Ternary alloy on the close-packed bilayer: how to share the energy among clusters

The infinite close-packed bilayer consists of the integer points (x, y, z) with z = 0 or 1 and x − y ≡ z mod 3, with metric R² = x² + xy + y² + 2z². Each site holds an atom X, Y or Z. An X or Y has the energy −μ, and a pair of them has V, labelled by its symmetry class and species. Z has no energy.

class | R² | example | pairs per site
1 | 3 | (0,0,0) to (1,1,0), Δz = 0 | 3
1′ | 3 | (0,0,0) to (1,0,1), Δz = ±1 | 3/2

Bound the ground-state energy per site, E₀, for (V₁_XX, V₁_YY, V₁_XY, V₁′_XX, V₁′_YY, V₁′_XY, μ_X, μ_Y) = (5, 3, 3, 5, 4, −5, 9, 13), (3, 3, 1, 3, −1, 1, 9, 4) and (5, 4, −2, 2, 4, 3, 11, 16).

With θ and P the fractions of sites and of ordered pairs that hold those species, the energy per site is E = 3V₁_XX P₁_XX + 3V₁_YY P₁_YY + 6V₁_XY P₁_XY + (3/2)V₁′_XX P₁′_XX + (3/2)V₁′_YY P₁′_YY + 3V₁′_XY P₁′_XY − μ_X θ_X − μ_Y θ_Y. If a cluster's energy ε averages to E over its symmetry images, then E₀ ≥ min ε. Equal shares divide each coefficient by the number of such terms in the cluster. Optimized shares, from a linear program, move weight between terms that are congruent under the lattice's symmetries. Consistent marginals also allow differences of congruent products that are not in H, which average to zero too. Every bound is checked exactly on all states. The clusters need not be nested, and a site's letter also stands for its value.

sites | cluster | terms in θ_X, θ_Y, P₁_XX, P₁_YY, P₁_XY, P₁′_XX, P₁′_YY, P₁′_XY | states up to symmetry
4 | a (2,−1,0), b (0,0,0), c (1,1,0), d (1,0,1) | 4, 4, 3, 3, 6, 3, 3, 6 | 30
6 | a (0,0,0), b (1,1,0), c (−1,2,0), d (1,0,1), e (−1,1,1), f (0,2,1) | 6, 6, 6, 6, 12, 6, 6, 12 | 92
7 | a (2,−1,0), b (0,0,0), c (1,1,0), d (−1,2,0), e (0,3,0), f (1,0,1), g (0,2,1) | 7, 7, 8, 8, 16, 6, 6, 12 | 1134

The 4-site cluster can be checked by hand. The table below lists its states up to symmetry, with their sums of the terms in θ_X, θ_Y, P₁_XX, P₁_YY, P₁_XY, P₁′_XX, P₁′_YY, P₁′_XY, and their energies.
For (5, 3, 3, 5, 4, −5, 9, 13), equal shares for (θ_X, θ_Y, P₁_XX, P₁_YY, P₁_XY, P₁′_XX, P₁′_YY, P₁′_XY) are (−9/4, −13/4, 5, 3, 3, 5/2, 2, −5/2), which gives ε₁ ≥ −43/4. Adding (189/52)dˣ − (63/52)(aˣ + bˣ + cˣ) + (321/52)dʸ − (107/52)(aʸ + bʸ + cʸ) − (47/26)(aˣdʸ + bˣdʸ + cˣdʸ) + (47/26)(aʸdˣ + bʸdˣ + cʸdˣ) (aˣ is 1 if a holds X, and otherwise 0), which averages to 0, gives ε₁′ ≥ −99/13.
For (3, 3, 1, 3, −1, 1, 9, 4), equal shares are (−9/4, −1, 3, 3, 1, 3/2, −1/2, 1/2), which gives ε₂ ≥ −13/4. Adding (3/4)dˣ − (1/4)(aˣ + bˣ + cˣ) + (1/2)dʸ − (1/6)(aʸ + bʸ + cʸ) + (1/2)(aˣdʸ + bˣdʸ + cˣdʸ) − (1/2)(aʸdˣ + bʸdˣ + cʸdˣ), which averages to 0, gives ε₂′ ≥ −8/3.
For (5, 4, −2, 2, 4, 3, 11, 16), equal shares are (−11/4, −4, 5, 4, −2, 1, 2, 3/2), which gives ε₃ ≥ −43/4. Adding −(19/12)dˣ + (19/36)(aˣ + bˣ + cˣ) − dʸ + (1/3)(aʸ + bʸ + cʸ) − (1/6)(aˣdʸ + bˣdʸ + cˣdʸ) + (1/6)(aʸdˣ + bʸdˣ + cʸdˣ), which averages to 0, gives ε₃′ ≥ −86/9.

abcd | sums of its terms | 4ε₁ | 26ε₁′ | 4ε₂ | 6ε₂′ | 4ε₃ | 9ε₃′
ZZZZ | 0, 0, 0, 0, 0, 0, 0, 0 | 0 | 0 | 0 | 0 | 0 | 0
ZZZX | 1, 0, 0, 0, 0, 0, 0, 0 | −9 | 36 | −9 | −9 | −11 | −39
ZZZY | 0, 1, 0, 0, 0, 0, 0, 0 | −13 | 76 | −4 | −3 | −16 | −45
ZZXZ | 1, 0, 0, 0, 0, 0, 0, 0 | −9 | −90 | −9 | −15 | −11 | −20
ZZXX | 2, 0, 0, 0, 0, 1, 0, 0 | −8 | 11 | −12 | −15 | −18 | −50
ZZXY | 1, 1, 0, 0, 0, 0, 0, 1 | −32 | −126 | −11 | −12 | −21 | −53
ZZYZ | 0, 1, 0, 0, 0, 0, 0, 0 | −13 | −138 | −4 | −7 | −16 | −33
ZZYX | 1, 1, 0, 0, 0, 0, 0, 1 | −32 | −120 | −11 | −16 | −21 | −57
ZZYY | 0, 2, 0, 0, 0, 0, 1, 0 | −18 | −10 | −10 | −13 | −24 | −60
ZXXZ | 2, 0, 1, 0, 0, 0, 0, 0 | 2 | −50 | −6 | −12 | −2 | 5
ZXXX | 3, 0, 1, 0, 0, 2, 0, 0 | 13 | 116 | −3 | −3 | −5 | −16
ZXXY | 2, 1, 1, 0, 0, 0, 0, 2 | −31 | −198 | −6 | −3 | −6 | −16
ZXYZ | 1, 1, 0, 0, 1, 0, 0, 0 | −10 | −150 | −9 | −16 | −35 | −71
ZXYX | 2, 1, 0, 0, 1, 1, 0, 1 | −19 | −67 | −10 | −16 | −36 | −86
ZXYY | 1, 2, 0, 0, 1, 0, 1, 1 | −25 | −134 | −13 | −16 | −37 | −86
ZYYZ | 0, 2, 0, 1, 0, 0, 0, 0 | −14 | −198 | 4 | 4 | −16 | −30
ZYYX | 1, 2, 0, 1, 0, 0, 0, 2 | −43 | −198 | −1 | −5 | −15 | −39
ZYYY | 0, 3, 0, 1, 0, 0, 2, 0 | −11 | −18 | −4 | −5 | −16 | −39
XXXZ | 3, 0, 3, 0, 0, 0, 0, 0 | 33 | 120 | 9 | 9 | 27 | 75
XXXX | 4, 0, 3, 0, 0, 3, 0, 0 | 54 | 351 | 18 | 27 | 28 | 63
XXXY | 3, 1, 3, 0, 0, 0, 0, 3 | −10 | −140 | 11 | 24 | 29 | 66
XXYZ | 2, 1, 1, 0, 2, 0, 0, 0 | 13 | −32 | −2 | −7 | −34 | −64
XXYX | 3, 1, 1, 0, 2, 2, 0, 1 | 14 | 116 | 3 | 2 | −31 | −70
XXYY | 2, 2, 1, 0, 2, 0, 1, 2 | −12 | −128 | −4 | −1 | −30 | −67
XYYZ | 1, 2, 0, 1, 2, 0, 0, 0 | 1 | −132 | 3 | 1 | −43 | −86
XYYX | 2, 2, 0, 1, 2, 1, 0, 2 | −18 | −67 | 4 | 1 | −38 | −86
XYYY | 1, 3, 0, 1, 2, 0, 2, 1 | −6 | −64 | −3 | −2 | −37 | −83
YYYZ | 0, 3, 0, 3, 0, 0, 0, 0 | −3 | −180 | 24 | 33 | 0 | 9
YYYX | 1, 3, 0, 3, 0, 0, 0, 3 | −42 | −198 | 21 | 24 | 7 | 15
YYYY | 0, 4, 0, 3, 0, 0, 3, 0 | 8 | 52 | 14 | 21 | 8 | 18

For (5, 3, 3, 5, 4, −5, 9, 13), take species Z where 3x + z ≡ 1 mod 9; species X for 4, 7; otherwise species Y (6-site cell). Its moments (θ_X, θ_Y, P₁_XX, P₁_YY, P₁_XY, P₁′_XX, P₁′_YY, P₁′_XY) are (1/3, 1/2, 1/6, 1/2, 0, 0, 0, 1/3), so E₀ ≤ −15/2. The table gives a lowest state of each cluster under equal shares, and its lower bounds. Gaps, in brackets, are relative to the ordering energy (a uniformly random configuration’s energy minus this one’s), −17/6 + 15/2 = 14/3. Consistent marginals gain nothing over optimized shares on these clusters. An entry “same” repeats the bound to its left.

sites | lowest state | equal | optimized
4 | ZYYX | −43/4 (70%) | −99/13 (2.5%)
6 | ZXXYYY | −15/2 | same
7 | YZYYYXX | −79/8 (51%) | −15/2

So E₀ = −15/2. On 4 sites equal shares pick ZYYX, which, averaged over the cluster's symmetries, gives ⟨aˣ⟩ = 0 but ⟨dˣ⟩ = 1, although these are congruent.

For (3, 3, 1, 3, −1, 1, 9, 4), take species Y where 3x + z ≡ 0, 7 mod 9; species X for 3, 4; otherwise species Z (6-site cell). Its moments are (1/3, 1/3, 0, 0, 1/6, 1/9, 1/9, 1/9), so E₀ ≤ −8/3. Gaps, in brackets, are relative to the ordering energy, −1 + 8/3 = 5/3. Consistent marginals gain nothing over optimized shares on these clusters.

sites | lowest state | equal | optimized
4 | ZXYY | −13/4 (35%) | −8/3
6 | ZXYZXY | −37/12 (25%) | same
7 | XZZXYXY | −7/2 (50%) | −8/3

So E₀ = −8/3. On 4 sites equal shares pick ZXYY, which gives ⟨aʸdˣ⟩ = 0 but ⟨aˣdʸ⟩ = 1/3.

For (5, 4, −2, 2, 4, 3, 11, 16), take species Z where x + y − 2z ≡ 0, 4 mod 9; species X for 2, 5, 8; otherwise species Y (18-site cell). Its moments are (1/3, 4/9, 0, 1/9, 2/9, 1/9, 4/27, 4/27), so E₀ ≤ −86/9. Gaps, in brackets, are relative to the ordering energy, −16/3 + 86/9 = 38/9. Consistent marginals gain nothing over optimized shares on these clusters.

sites | lowest state | equal | optimized
4 | XYYZ | −43/4 (28%) | −86/9
6 | ZXYYYX | −29/3 (2.6%) | same
7 | XYZXYXY | −81/7 (48%) | −86/9

So E₀ = −86/9. On 4 sites equal shares pick XYYZ, which gives ⟨aʸ⟩ = 2/3 but ⟨dʸ⟩ = 0.

The linear programs for the two largest clusters took 0.05 s on 6 sites and 0.5 s on 7 sites.